Exactly solvable pieces for the mixed-spin (2, 1) Heisenberg model on the spinel lattice, J = (1, 1)

Spins 2 (A sites) and 1 (B sites) sit on the infinite spinel lattice (a pyrochlore lattice coupled to a diamond lattice's sites). Its 3D cell has six sites (A1 to A4, B1, B2), and A2(0,0,1) is A2 shifted by (0,0,1) cells. Each cell's 36 bonds form two symmetry classes:
class 1, J₁ = 1: A1–A2, A1–A2(0,0,1), A1–A3, A1–A3(−1,0,0), A1–A4, A1–A4(0,−1,0), A2–A3, A2–A3(−1,0,−1), A2–A4, A2–A4(0,−1,−1), A3–A4, A3–A4(1,−1,0) (between octahedral sites, making a connected net)
class 2, J₂ = 1: A1–B1(−1,0,0), A1–B1(0,−1,0), A1–B1(0,0,1), A1–B2, A1–B2(−1,1,0), A1–B2(−1,0,−1), A2–B1, A2–B1(−1,0,0), A2–B1(0,−1,0), A2–B2(0,0,−1), A2–B2(−1,0,−1), A2–B2(−1,1,−1), A3–B1, A3–B1(0,−1,0), A3–B1(0,0,1), A3–B2, A3–B2(0,1,0), A3–B2(0,0,−1), A4–B1, A4–B1(−1,0,0), A4–B1(0,0,1), A4–B2(0,1,0), A4–B2(−1,1,0), A4–B2(−1,1,−1) (between octahedral and tetrahedral sites, making a connected net)
H = Σ J Sᵢ·Sⱼ counts each bond once, with ħ = 1. Bound the ground-state energy per site, e.

Decimal bounds are rounded outwards (lower ones down, upper ones up). Gaps and percentages come from the printed numbers.

Let cₖ be the mean of ⟨S·S⟩ over class k. The classes have 2 and 4 bonds per site, so e = 2c₁ + 4c₂. An operator inequality on a small piece, averaged over its symmetry copies, constrains c₁ and c₂ in any state. Minimizing e under such constraints gives a lower bound. A piece's sites are numbered as listed, and a sum of spins shares its letter with its quantum number.

Single bonds allow −6 ≤ c₁ ≤ 4 for spins 2 and 2 and −3 ≤ c₂ ≤ 2 for spins 1 and 2, so e ≥ −24, with the optimum c = (−6, −3).

Stars.
(a) On the twelve-arm star {A1, B2, B1(−1,0,0), B1(0,−1,0), B1(0,0,1), B2(−1,1,0), B2(−1,0,−1), A2, A3, A4, A2(0,0,1), A3(−1,0,0), A4(0,−1,0)}, K = S₂+…+S₁₃ and T = S₁+K give S₁·K = (1/2)T(T+1) − (1/2)K(K+1) − 3, with minimum −38 at (K, T) = (18, 16) (next −36 at (17, 15), then −34 at (16, 14)). Its six class-1 and six class-2 bonds give 6c₁ + 6c₂ ≥ −38, which the last optimum's −54 violates.
(b) On the twelve-arm star {B1, A2, A3, A4, A1(1,0,0), A1(0,1,0), A1(0,0,−1), A2(1,0,0), A2(0,1,0), A3(0,1,0), A3(0,0,−1), A4(1,0,0), A4(0,0,−1)}, K = S₂+…+S₁₃ and T = S₁+K give S₁·K = (1/2)T(T+1) − (1/2)K(K+1) − 1, with minimum −25 at (K, T) = (24, 23) (next −24 at (23, 22), then −23 at (22, 21)). Its twelve bonds of class 2 give 12c₂ ≥ −25, which the last optimum's −36 violates.
By (a) and (b), e = (1/3)(6c₁ + 6c₂) + (1/6)(12c₂) ≥ −38/3 − 25/6 = −101/6, now at c = (−17/4, −25/12).

Simplices.
(c) On the tetrahedron {B1(−1,0,0), A1, A2, A4}, T = S₁+S₂+S₃+S₄ gives S₁·S₂ + S₁·S₃ + S₁·S₄ + S₂·S₃ + S₂·S₄ + S₃·S₄ = (1/2)T(T+1) − 10, with minimum −10 at T = 0 (next −9 at 1, then −7 at 2). Its bonds 2–3, 2–4, 3–4 (class 1) and 1–2, 1–3, 1–4 (class 2) give 3c₁ + 3c₂ ≥ −10, which the last optimum's −19 violates.
By (b) and (c), e = (1/6)(12c₂) + (2/3)(3c₁ + 3c₂) ≥ −25/6 − 20/3 = −65/6, now at c = (−5/4, −25/12).

Complete multipartite pieces gain nothing, as c = (−5/4, −25/12) still satisfies all 7 inequalities kept for these pieces, which aren't listed here.

Pieces with weighted inner bonds.
(d) On the tetrahedron {B1, A2, A3, A4}, K = S₂+S₃+S₄ and T = S₁+K give 3S₁·K + S₂·S₃ + S₂·S₄ + S₃·S₄ = (3/2)T(T+1) − K(K+1) − 12, with minimum −15 at (K, T) = (2, 1) and (3, 2) (next −14 at (1, 0) and (4, 3), then −12 at (5, 4)). Its bonds 2–3, 2–4, 3–4 (class 1) and 1–2, 1–3, 1–4 (class 2), counted with their weights, give 3c₁ + 9c₂ ≥ −15, which the last optimum's −45/2 violates.
(e) On the 7-site piece {A1, A2, A3, A4, A2(0,0,1), A3(−1,0,0), A4(0,−1,0)}, K = S₂+S₃+S₄, L = S₅+S₆+S₇, M = K+L and T = S₁+M give 3S₁·M + 2(S₅·S₆ + S₅·S₇ + S₆·S₇) + 2(S₂·S₃ + S₂·S₄ + S₃·S₄) = (3/2)T(T+1) − (3/2)M(M+1) + L(L+1) + K(K+1) − 45, with minimum −54 at (K, L, M, T) = (2, 2, 4, 2), (2, 3, 5, 3) and (3, 3, 6, 4) (next −52), up to swapping like groups of sites. Its twelve bonds of class 1, counted with their weights, give 30c₁ ≥ −54, which the last optimum's −75/2 satisfies.
By (d) and (e), e = (4/9)(3c₁ + 9c₂) + (1/45)(30c₁) ≥ −20/3 − 6/5 = −118/15, now at c = (−9/5, −16/15).

Trial states give upper bounds.
Point the spins in a plane, with A1 at 0°, A2 at 60°, A3 at 240°, A4 at 165°, B1 at 285°, B2 at 315°, and turn them by 0°, 90° and 120° per cell along the three axes. Then c₁ = (2/3)cos 60° + (2/3)cos 75° + (2/3)cos 105° + (2/3)cos 120° + (2/3)cos 165° + (2/3)cos 180° and c₂ = (1/2)cos 45° + (1/6)cos 75° + (1/2)cos 120° + (1/2)cos 135° + (1/3)cos 165°, so e ≤ −4.7365.
Put A4, B1 and B2 down and A1, A2 and A3 up in every cell. Then 6 of 12 and 18 of 24 bonds are antiparallel, so c = (0, −1) and e ≤ −4.
On each antiparallel bond, with i up and j down, now apply exp(−2iθ SˣᵢSʸⱼ), and write s = sin θ, u = cos θ. These gates commute, and a partner of spin S shortens a site's mean spin by u^(2S). Summing 2S over a site's partners gives m = 20 (A1, A2, A3), 24 (A4) and 36 (B1, B2). With g = uᵐ⁻¹, a gated bond's ⟨S·S⟩ is multiplied by gᵢgⱼ + s(gᵢ + gⱼ), and any other's by u^(2S) for each partner that its ends don't share:
  c₁ = 2u²⁰ − 2u⁴² − 2su¹⁹ − 2su²³
  c₂ = (1/2)u³⁶ − (3/2)u⁵⁴ − (3/2)su¹⁹ − (3/2)su³⁵
At s = 0.06, c ≈ (−0.15605, −1.06371) and e ≤ −4.5669.

Each row keeps the pieces above it, except in the last column. Gaps run from the exact fractions above to the −4.7365 of the coplanar state, relative to its magnitude.
pieces added | inequalities kept for these pieces (the strongest for each left side) | e ≥ | gap | e ≥ from these and single bonds
single bonds | 4 | −24.0000 | 407% | −24.0000
stars | 7 | −16.8334 | 255% | −16.8334
simplices | 3 | −10.8334 | 129% | −12.6667
complete multipartite pieces | 7 | −10.8334 | 129% | −18.1667
pieces with weighted inner bonds | 284 | −7.8667 | 66% | −7.8667
The last column also rests on:
  4c₁ + 6c₂ ≥ −32, from equal weights on the complete bipartite graph of 2 + 5 sites {A1, A2, B1(−1,0,0), B1(0,−1,0), B2(−1,0,−1), A3, A4}
  12c₂ ≥ −26, from equal weights on the complete bipartite graph of 2 + 6 sites {B1, B2(0,1,0), A3, A4, A1(1,0,0), A1(0,1,0), A3(0,1,0), A4(1,0,0)}
  for simplices, e = 2c₂ + (2/3)(3c₁ + 3c₂) ≥ −6 − 20/3 = −38/3
  for complete multipartite pieces, e = (1/2)(4c₁ + 6c₂) + (1/12)(12c₂) ≥ −16 − 13/6 = −109/6
Of the inequalities kept in all rows together, 294 aren't printed above, as no bound in the table needs them.

So −7.8667 ≤ e ≤ −4.7365. The coplanar state, with c ≈ (−1.310617, −0.528839), leaves slack 6.3086 in (d) and 14.6815 in (e). Multiplied by 4/9 and 1/45, that is 90% and 10% of the gap of 3.1302. With e ≤ −4.7365, single bonds and the lettered inequalities force −1.800 ≤ c₁ ≤ 1.799; −2.084 ≤ c₂ ≤ −0.284.

Varying J₂ alone also uses:
  3c₁ + 12c₂ ≥ −19, from weights 4 (1–2, 1–3, 1–4) and 1 (2–3, 2–4, 3–4) on the tetrahedron {B1, A2, A3, A4}
The bound is then a broken line:
J₂ | optimal c | e ≥
0 to 3/2 | (−9/5, −16/15) | −18/5 − (64/15)J₂
3/2 to 2 | (−1, −4/3) | −2 − (16/3)J₂